Raising a lower bound one three-body moment at a time: one C–C π bond and one Li–C σ bond of vinyllithium with its Li–C2–C3–H5 dihedral at 65°

Vinyllithium (C₂H₃Li, SMILES [Li]C=C, with its heavy atoms numbered from the left), turned about its C2–C3 bond so that the dihedral Li–C2–C3–H5 is 65° (from 0°). Bond lengths in Å: Li–C2 1.88; C2–C3 1.33. We keep 4 electrons in 4 localized RHF/6-31G orbitals, and freeze the other 14. Filled in the mean field: 1 = σ(Li–C2), 2 = π(C2–C3). Empty: 3 = σ*(Li–C2), 4 = π*(C2–C3).

Let a_p and b_p remove an up and a down electron from orbital p, and E_pq = a_p†a_q + b_p†b_q. Then H = Σ h_pq E_pq + ½ Σ (pq|rs) (E_pq E_rs − δ_qr E_ps) is defined by these rounded integrals, with h_pq = h_qp and (pq|rs) = (qp|rs) = (rs|pq). Any others are set to zero. That can drop small repulsion integrals, apart from their mean field, which we add to h. With that and the rounding, this H is only a model of the active space. Energies are in millihartree.
h11 = −1612, h22 = −1414, h33 = −802, h44 = −1256, h12 = 67, h13 = 211, h14 = 8, h23 = −14, h24 = −175, h34 = 15
(11|11) = 570, (11|22) = 352, (11|33) = 328, (11|44) = 425, (22|22) = 414, (22|33) = 242, (22|44) = 441, (33|33) = 247, (33|44) = 270, (44|44) = 512
(12|12) = 20, (13|13) = 59, (14|14) = 36, (23|23) = 8, (24|24) = 126, (34|34) = 9
(11|12) = −6, (11|13) = −103, (11|14) = −6, (11|23) = 6, (11|24) = 105, (11|34) = 10, (22|12) = −8, (22|13) = −55, (22|14) = −3, (22|23) = 4, (22|24) = −12, (33|12) = −4, (33|13) = −30, (33|14) = −5, (33|23) = 3, (33|24) = 46, (33|34) = 5, (44|12) = −9, (44|13) = −85, (44|14) = −4, (44|23) = 9, (44|24) = 27, (44|34) = 3
(12|13) = 4, (12|14) = 24, (12|23) = −2, (12|24) = −3, (12|34) = −8, (13|14) = 3, (13|23) = −2, (13|24) = −34, (13|34) = −4, (14|23) = −3, (14|24) = −6, (14|34) = −13, (23|24) = −2, (23|34) = 4, (24|34) = 10

E₀ is the lowest energy of this finite-basis H for N↑ = 2 up and N↓ = 2 down electrons. Write u_p = a_p†a_p and d_p = b_p†b_p for the occupations. ⟨H⟩ is linear in the moments, the expectation values of normal-ordered products, which make up the reduced density matrices (RDMs). As H is real, we can take the state to be real, so that a product and its adjoint have the same moment. We also average every state over exchanging up and down, so that ⟨d1⟩ = ⟨u1⟩ and so on. Minimizing ⟨H⟩ over all values of the moments that meet a chosen set of necessary conditions is a semidefinite program, and gives a lower bound (the variational 2-RDM method, or bootstrap).

The N-representability conditions that we impose are:
- Sum rules: ⟨(N↑ − 2)X⟩ = ⟨(N↓ − 2)X⟩ = 0, where X is 1, a_p†a_q or b_p†b_q.
- Products of occupations have the moments of some probability distribution over determinants. Any other moment has the box bounds ±0.5.
- The square O†O has ⟨O†O⟩ ≥ 0 for every real combination O of the operators in a chosen basis, so that their moment matrix ⟨A†B⟩ is positive semidefinite. It has a block for each way of changing N↑ and N↓, up to exchanging them: a†a (with b†b and 1), a†b, aa, ba, a†a†, a†b†, a and a†. Complete blocks give the P (pair), Q (hole pair) and G (particle–hole) conditions.

This H is small enough to diagonalize, so we do that first. To make a trial state, we take the main kets of the exact lowest state, and optimize and round their amplitudes. This trial state, which we don't normalize, gives an upper bound. In its kets, pq creates the singlet pair a_p†b_q† + a_q†b_p†, and pp creates a_p†b_p†.
ψ = 200|11 22⟩ − 36|11 44⟩ − 14|22 33⟩ + 8|13 24⟩ − 8|22 44⟩ + 4|11 24⟩ + 4|13 22⟩ + 3|11 34⟩ + 3|14 23⟩ + 3|33 44⟩ − 2|13 44⟩ − 2|24 33⟩
Its energy is U ≈ −3732.337, and its correlation energy, counted from its first ket, is 32. The orbitals hold 1.98, 1.93, 0.02 and 0.07 electrons. By the gap we mean U minus the lower bound, and by a gain or loss a rise or fall of the lower bound.

Let T be a product that moves one or two electrons, and let Π project on a pattern of occupations of some spin orbitals that T leaves alone, its spectators. The Cauchy–Schwarz inequality gives |⟨ΠT⟩| ≤ √(⟨ΠT†T⟩⟨ΠTT†⟩), which is the condition from a 2×2 moment matrix. For T = a1†a2, say, T†T = u2(1 − u1) and TT† = u1(1 − u2). So the right side has the probabilities of the determinants that ΠT acts on and leads to, and our distribution gives both. With one spectator for a T that moves two electrons, or two for a T that moves one, the left sides for all the patterns share a single new three-body moment z: the average of T times the spectators' occupations. Each confines z to an interval, and if the intervals don't meet, the minimizer is ruled out.

We start with these operators in the basis:
Complete blocks: aa, ba, a†a†, a†b†
The bound is then −3776.0.

At each step we add one three-body moment with its inequalities. A candidate's conflict is the highest lower end of its intervals minus the lowest upper end, which is never positive in a true state. We work it out for every new moment whose patterns can all occur. Where it is positive, we shortlist the moments with the largest conflicts, the best by a cheap score that uses ψ, and a few at random. We try each candidate by solving again, and keep the best. Those that we show or work through are picked afterwards: the winner, and a random sample of the others. Choices are made before rounding, and ties or very near ties are broken arbitrarily. Gains, losses and computed bounds follow from the rounded gaps, so a very small gain or loss shows as zero. Moments, matrix entries, weights and other diagnostics are each rounded from unrounded values, so they can disagree in the last digits, or show as zero when small. Numbers are computed in floating point unless they are called proved. Proved bounds are rounded outwards, and the windows between them come from the printed numbers, as do percentages. By the minimizer we mean the optimal moments, taken near their analytic centre if they aren't unique.

Step 1. The gap is 43.7. We try 15 candidates, and show 7.
The off-diagonal moments that lower the minimizer's energy most, relative to ψ, are ⟨d1a1†a3⟩ = 0.09 (0.02 in ψ; coefficient −412 in ⟨H⟩, counting every term with this moment), ⟨a1†b2†b4a3⟩ = 0.22 (0.04 in ψ; coefficient −136 in ⟨H⟩), ⟨a1†a2†a4a3⟩ = 0.22 (0.02 in ψ; coefficient −124 in ⟨H⟩) and ⟨a1†b1†b3a3⟩ = −0.21 (−0.07 in ψ; coefficient 118 in ⟨H⟩).
The minimizer's likeliest determinants, leaving out mirror images, have these probabilities (and in ψ): u1u2d1d2 0.93 (0.96), u3u4d3d4 0.047 (0.0002), u1u2d2d3 0.0038 (0.0004), u1u4d3d4 0.0028 (0.0001), u1u2d3d4 0.0011 (0.0006), u1u4d2d3 0.0009 (0.0015), u1u2d1d3 0.0006 (0.0000).
Take T = a2†b2†b4a4 and z = ⟨u1T⟩. The minimizer has ⟨T⟩ = −0.222 (−0.17 in ψ; coefficient 252 in ⟨H⟩).
For u1 = 1, |z| ≤ √(0.00284 × 0.94) = 0.052.
For u1 = 0, |⟨T⟩ − z| ≤ √(0.050 × 0.0038) = 0.014, so −0.236 ≤ z ≤ −0.208.
The conflict is 0.156, and adding z gains 16.9.
Other candidates:
T | spectators | conflict | gain
a1†a2†a4a3 | d2 | 0.17 | 13.2
a1†a2†a4a3 | d3 | 0.14 | 8.0
a3†a4 | u1, d2 | 0.0013 | 0.0
a1†b1†b3a3 | u2 | 0.21 | 10.5
a1†b2†b4a3 | d1 | 0.15 | 8.1
a2†b2†b4a4 | u3 | 0.16 | 16.9
We keep T = a2†b2†b4a4 with spectator u1.

Step 2. The gap is 26.80. We try 17 candidates, and show 7.
(a) Take T = a2†a4 and z = ⟨u1d4T⟩. The minimizer has ⟨T⟩ = 0.039 (0.017 in ψ; coefficient −700 in ⟨H⟩), ⟨u1T⟩ = 0.028 (0.016 in ψ; coefficient 324 in ⟨H⟩) and ⟨d4T⟩ = −0.011 (−0.004 in ψ; coefficient 108 in ⟨H⟩).
For u1 = 1 and d4 = 1, |z| ≤ √(0.038 × 0) = 0.000.
For u1 = 1 and d4 = 0, |⟨u1T⟩ − z| ≤ √(0 × 0.92) = 0.000, so 0.028 ≤ z ≤ 0.028.
For u1 = 0 and d4 = 1, |⟨d4T⟩ − z| ≤ √(0.015 × 0.0077) = 0.011, so −0.022 ≤ z ≤ 0.000.
For u1 = 0 and d4 = 0, |⟨T⟩ − ⟨u1T⟩ − ⟨d4T⟩ + z| ≤ √(0.0077 × 0.0052) = 0.006, so −0.028 ≤ z ≤ −0.016.
The conflict is 0.044, and adding z gains 0.83.
(b) Take T = a1†a2†a4a3 and z = ⟨d1T⟩. The minimizer has ⟨T⟩ = 0.143 (0.02 in ψ; coefficient −124 in ⟨H⟩).
For d1 = 1, |z| ≤ √(0.00523 × 0.92) = 0.069.
For d1 = 0, |⟨T⟩ − z| ≤ √(0.018 × 0.0024) = 0.007, so 0.136 ≤ z ≤ 0.150.
The conflict is 0.067, and adding z gains 2.36.
Other candidates:
T | spectators | conflict | gain
a2†a4 | u3, d2 | 0.045 | 0.90
a1†a2†a4a3 | d3 | 0.067 | 2.32
a1†b1†b2a2 | u3 | 0.024 | 0.70
a1†b1†b4a3 | d3 | 0.0024 | 0.00
a1†b1†b4a4 | u2 | 0.069 | 0.89
We keep T = a1†a2†a4a3 with spectator d1.

Step 3. The gap is 24.44. We try 16 candidates, and show 8.
(a) Take T = a1†a3 and z = ⟨d1d4T⟩. The minimizer has ⟨T⟩ = 0.085 (0.02 in ψ; coefficient 844 in ⟨H⟩), ⟨d1T⟩ = 0.099 (0.02 in ψ; coefficient −412 in ⟨H⟩) and ⟨d4T⟩ = 0.012 (0.002 in ψ; coefficient −340 in ⟨H⟩).
For d1 = 1 and d4 = 1, |z| ≤ √(0.0159 × 0.025) = 0.020.
For d1 = 1 and d4 = 0, |⟨d1T⟩ − z| ≤ √(0.00015 × 0.92) = 0.012, so 0.087 ≤ z ≤ 0.111.
For d1 = 0 and d4 = 1, |⟨d4T⟩ − z| ≤ √(0.0046 × 0.016) = 0.009, so 0.003 ≤ z ≤ 0.021.
For d1 = 0 and d4 = 0, |⟨T⟩ − ⟨d1T⟩ − ⟨d4T⟩ + z| ≤ √(0.018 × 0) = 0.000, so 0.026 ≤ z ≤ 0.026.
The conflict is 0.067, and adding z gains 0.76.
(b) Take T = a1†b2†b4a3 and z = ⟨u2T⟩. The minimizer has ⟨T⟩ = 0.137 (0.04 in ψ; coefficient −136 in ⟨H⟩).
For u2 = 1, |z| ≤ √(0.00458 × 0.92) = 0.065.
For u2 = 0, |⟨T⟩ − z| ≤ √(0.016 × 0) = 0.000, so 0.137 ≤ z ≤ 0.137.
The conflict is 0.072, and adding z gains 2.68.
Other candidates:
T | spectators | conflict | gain
a1†a3 | u4, d3 | 0.072 | 0.68
a1†a3 | d2, d3 | 0.066 | 0.66
a1†a3 | d3, d4 | 0.068 | 0.76
a2†a3 | d2, d4 | 0.0014 | 0.01
a2†a4 | u1, d4 | 0.044 | 0.98
a1†b1†b4a4 | u2 | 0.058 | 0.73
We keep T = a1†b2†b4a3 with spectator u2.

Step 4. The gap is 21.76. We try 17 candidates, and show 8.
The minimizer's likeliest determinants, leaving out mirror images, have these probabilities (and in ψ): u1u2d1d2 0.91 (0.96), u1u4d1d4 0.037 (0.031), u2u3d3d4 0.011 (0.0001), u1u4d3d4 0.0055 (0.0001), u1u2d3d4 0.0041 (0.0006), u2u3d2d3 0.0034 (0.0047), u1u3d2d4 0.0011 (0.0002).
Take T = a1†b1†b4a4 and z = ⟨u2T⟩. The minimizer has ⟨T⟩ = −0.059 (−0.038 in ψ; coefficient 72 in ⟨H⟩).
For u2 = 1, |z| ≤ √(0 × 0.91) = 0.000.
For u2 = 0, |⟨T⟩ − z| ≤ √(0 × 0) = 0.000, so −0.059 ≤ z ≤ −0.059.
The conflict is 0.059, and adding z gains 0.71.
Other candidates:
T | spectators | conflict | gain
a1†a2 | d1, d2 | 0.0037 | 0.07
a1†a3 | u2, d1 | 0.046 | 0.61
a1†a3 | u4, d3 | 0.046 | 0.59
a1†a3 | d3, d4 | 0.015 | 0.53
a1†b1†b3a3 | u4 | 0.010 | 0.25
a2†b2†b3a3 | u1 | 0.054 | 0.24
a2†b2†b3a3 | u4 | 0.054 | 0.24
We keep T = a1†b1†b4a4 with spectator u2.

Step 5. The gap is 21.05. We try 15 candidates, and show 10.
(a) Take T = a1†a3 and z = ⟨u2d3T⟩. The minimizer has ⟨T⟩ = 0.077 (0.02 in ψ; coefficient 844 in ⟨H⟩), ⟨u2T⟩ = 0.054 (0.02 in ψ; coefficient −212 in ⟨H⟩) and ⟨d3T⟩ = −0.015 (−0.002 in ψ; coefficient −120 in ⟨H⟩).
For u2 = 1 and d3 = 1, |z| ≤ √(0.013 × 0.0045) = 0.008.
For u2 = 1 and d3 = 0, |⟨u2T⟩ − z| ≤ √(0.00085 × 0.91) = 0.028, so 0.026 ≤ z ≤ 0.082.
For u2 = 0 and d3 = 1, |⟨d3T⟩ − z| ≤ √(0.012 × 0.0052) = 0.008, so −0.023 ≤ z ≤ −0.007.
For u2 = 0 and d3 = 0, |⟨T⟩ − ⟨u2T⟩ − ⟨d3T⟩ + z| ≤ √(0.0089 × 0.038) = 0.018, so −0.056 ≤ z ≤ −0.020.
The conflict is 0.046, and adding z gains 0.56.
(b) Take T = a1†b2†b4a3 and z = ⟨d1T⟩. The minimizer has ⟨T⟩ = 0.105 (0.04 in ψ; coefficient −136 in ⟨H⟩).
For d1 = 1, |z| ≤ √(0.00524 × 0.91) = 0.069.
For d1 = 0, |⟨T⟩ − z| ≤ √(0.011 × 0.00085) = 0.003, so 0.102 ≤ z ≤ 0.108.
The conflict is 0.033, and adding z gains 0.28.
Other candidates:
T | spectators | conflict | gain
a1†a2 | u3, d1 | 0.0036 | 0.06
a1†a3 | u2, d1 | 0.044 | 0.54
a1†a3 | u4, d3 | 0.045 | 0.56
a1†a3 | d1, d4 | 0.015 | 0.47
a1†a3 | d3, d4 | 0.015 | 0.43
a2†a4 | u3, d2 | 0.017 | 0.24
a2†a4 | d1, d2 | 0.015 | 0.45
a1†b2†b4a3 | d3 | 0.033 | 0.28
We keep T = a1†a3 with spectators u2 and d3.

Step 6. The gap is 20.49. We try 15 candidates, and show 9.
(a) Take T = a1†a2 and z = ⟨d2d3T⟩. The minimizer has ⟨T⟩ = −0.0074 (−0.001 in ψ; coefficient 268 in ⟨H⟩), ⟨d2T⟩ = −0.0095 (0.000 in ψ; coefficient −32 in ⟨H⟩) and ⟨d3T⟩ = 0.0075 (0.000 in ψ; coefficient −16 in ⟨H⟩).
For d2 = 1 and d3 = 1, |z| ≤ √(0.0035 × 0.00293) = 0.0032.
For d2 = 1 and d3 = 0, |⟨d2T⟩ − z| ≤ √(0.0016 × 0.00100) = 0.0013, so −0.0108 ≤ z ≤ −0.0082.
For d2 = 0 and d3 = 1, |⟨d3T⟩ − z| ≤ √(0.0091 × 0.00483) = 0.0066, so 0.0009 ≤ z ≤ 0.0141.
For d2 = 0 and d3 = 0, |⟨T⟩ − ⟨d2T⟩ − ⟨d3T⟩ + z| ≤ √(0.00293 × 0.0376) = 0.0105, so −0.0051 ≤ z ≤ 0.0159.
The conflict is 0.0091, and adding z gains 0.14.
(b) Take T = a1†b2†b4a3 and z = ⟨d3T⟩. The minimizer has ⟨T⟩ = 0.1038 (0.04 in ψ; coefficient −136 in ⟨H⟩).
For d3 = 1, |z| ≤ √(0.0081 × 0.00293) = 0.0049.
For d3 = 0, |⟨T⟩ − z| ≤ √(0.007440 × 0.911) = 0.0823, so 0.0215 ≤ z ≤ 0.1861.
The conflict is 0.0166, and adding z gains 0.09.
Other candidates:
T | spectators | conflict | gain
a1†a2 | u4, d2 | 0.0079 | 0.22
a2†a4 | u3, d2 | 0.00037 | 0.00
a2†a4 | d1, d4 | 0.0054 | 0.16
a1†b1†b3a3 | u2 | 0.017 | 0.97
a1†b2†b4a3 | d1 | 0.017 | 0.09
a1†b2†b4a4 | u3 | 0.020 | 0.06
a1†b3†b2a4 | d4 | 0.0034 | 0.02
We keep T = a1†b1†b3a3 with spectator u2.

With 6 three-body moments, the bound is −3751.86 and the gap is 19.52. We stop here, because our limited search finds no candidate that gains much, though a wider one might. This is what each of the earlier moments is now worth:
T | spectators | gain when added | loss if removed now
a2†b2†b4a4 | u1 | 16.9 | 3.82
a1†a2†a4a3 | d1 | 2.36 | 2.22
a1†b2†b4a3 | u2 | 2.68 | 3.04
a1†b1†b4a4 | u2 | 0.71 | 1.56
a1†a3 | u2, d3 | 0.56 | 0.10
Adding all the 234 other such moments whose patterns can all occur would leave a gap of 18.46.
For comparison, complete P, Q and G conditions with our distribution over determinants but none of these inequalities would leave a gap of 1.933. Adding the T1 and T2 conditions as well, ⟨O†O + OO†⟩ ≥ 0 for every cubic O, would leave 0.311.

The sum-of-squares certificate for the conditions that we chose, rounded to rational numbers and verified in exact arithmetic, proves E₀ ≥ −3751.86.

With the trial state, we have proved −3751.86 ≤ E₀ ≤ −3732.33, a window of 19.53, or 61% of ψ's correlation energy. Our earlier diagonalization gave E₀ ≈ −3732.65, so the lower bound is off by 19.21 and the upper by 0.32.